Bounds along a uniform stretch of BeH₄⁶⁺ (centred tetrahedron)

Two electrons move in the continuum around fixed nuclei: H(1), H(2), H(3) and H(4) form a regular tetrahedron, at a distance R from Be at its centre. In atomic units Ĥ = h₁ + h₂ + 1/r₁₂ + 19.6742…/R, with h = −∇²/2 − 4/r_Be − 1/r_H(1) − 1/r_H(2) − 1/r_H(3) − 1/r_H(4), and the last term of Ĥ is the Coulomb energy among the centres. The point group is Td, with Be at (0, 0, 0)R and H(1) at (0.58, 0.58, 0.58)R and the others placed by symmetry. Enclose the lowest singlet and triplet at R = 0.8, 1.5 and 2.5, and the two-electron levels between those sizes.

Bounds are rounded outwards (lower ones down, upper ones up), with a²L rounded down and the tangents' coefficients up. Gaps come from the printed numbers.

Certified lower bounds on the lowest few levels of h are:

R | 1a₁ | 2a₁ | 1t₂ | 2t₂
0.8 | −12.981 | −5.455 | −6.093 | −3.480
1.5 | −10.668 | −4.546 | −4.624 | −3.117
2.5 | −9.601 | −3.614 | −3.610 | −2.632

The electrons' repulsion is positive, so filling those levels gives a lower bound, called bare. Bazley's bound restores part of the repulsion, by the Cauchy–Schwarz inequality 1/r₁₂ ≥ (Q r₁₂ Q)⁻¹ on a set Q of orbital pairs. Correlated Gaussians give the upper bound. If that lies below Bazley's bound ρ on the next level of the same symmetry (or a later one, if several are treated together), their residual, weighted by the inverse kinetic energy, gives a third lower bound (Temple and Lehmann). The lowest singlet has no node and so is totally symmetric, while for other spins the lower bounds are taken over every symmetry and Gaussians are tried in the likeliest. The leading configurations' weights are uncertified. These first tables omit the Coulomb energy among the centres, and give in brackets the gap to the upper bound as a share of the trial function's mean electron repulsion W.

R | lowest singlet found | W | bare | Bazley | ρ | best enclosure
0.8 | ¹A₁ (1a₁)² 98% | 2.243 | −25.962 | −23.744 (7.5%) | −15.481 (above two levels) | [−23.575879, −23.575829] (0.0022%)
1.5 | ¹A₁ (1a₁)² 98% | 2.190 | −21.336 | −19.204 (9.8%) | −14.297 | [−18.9899165, −18.9898606] (0.0026%)
2.5 | ¹A₁ (1a₁)² 98% | 2.191 | −19.202 | −17.073 (9.9%) | −12.437 | [−16.8556232, −16.8556027] (0.00094%)

R | lowest triplet found | W | bare | Bazley | ρ | best enclosure
0.8 | ³T₂ 1a₁ 1t₂ 99% | 1.084 | −19.074 | −17.967 (1.4%) | −15.703 | [−17.951817, −17.951421] (0.037%)
1.5 | ³A₁ 1a₁ 2a₁ 98% | 0.761 | −15.292 | −14.431 (1.3%) | −13.018 | [−14.421591, −14.421021] (0.075%)
2.5 | ³A₁ 1a₁ 2a₁ 96% | 0.653 | −13.215 | −12.521 (1.1%) | −11.691 | [−12.514648, −12.513751] (0.14%)

The other symmetries are above −17.486 at R = 0.8 and above −14.387939 at 1.5, so ³T₂ and ³A₁ cross between those sizes.

R | triplet − singlet with Bazley's bounds | with the best
0.8 | [5.608829, 5.792579] | [5.624012, 5.624458]
1.5 | [4.5588606, 4.782979] | [4.5682696, 4.5688955]
2.5 | [4.3346027, 4.559249] | [4.3409547, 4.3418722]

Scaling lengths by R turns R²Ĥ into a kinetic energy plus R times a fixed potential, so for the total energy R²E is concave. At each size a, adding the centres' unrounded energy gives totals L ≤ E ≤ U. Chords of a²L bound R²E from below, and the trial function, of kinetic energy T, gives the tangent a²T + a(U − T)R from above. U is raised by 0.0001, which covers the rounding of T for R ≥ a/2.

a | singlet [L, U] | T | a²L | tangent | halfway to the next size
0.8 | [1.0169, 1.0171] | 14.1072 | 0.6508 | 9.0287 − 10.4720R | E(1.15) ∈ [−4.8, −2.2]
1.5 | [−5.8738, −5.8736] | 13.6539 | −13.2161 | 30.7213 − 29.2912R | E(2) ∈ [−8.7, −6.9]
2.5 | [−8.9860, −8.9858] | 13.6553 | −56.1625 | 85.3457 − 56.6027R | —

a | triplet [L, U] | T | a²L | tangent | halfway to the next size
0.8 | [6.6409, 6.6415] | 11.2427 | 4.2501 | 7.1954 − 3.6809R | E(1.15) ∈ [0.4, 2.3]
1.5 | [−1.3055, −1.3047] | 10.1593 | −2.9374 | 22.8585 − 17.1960R | E(2) ∈ [−4.0, −2.8]
2.5 | [−4.6450, −4.6439] | 9.3584 | −29.0313 | 58.4900 − 35.0057R | —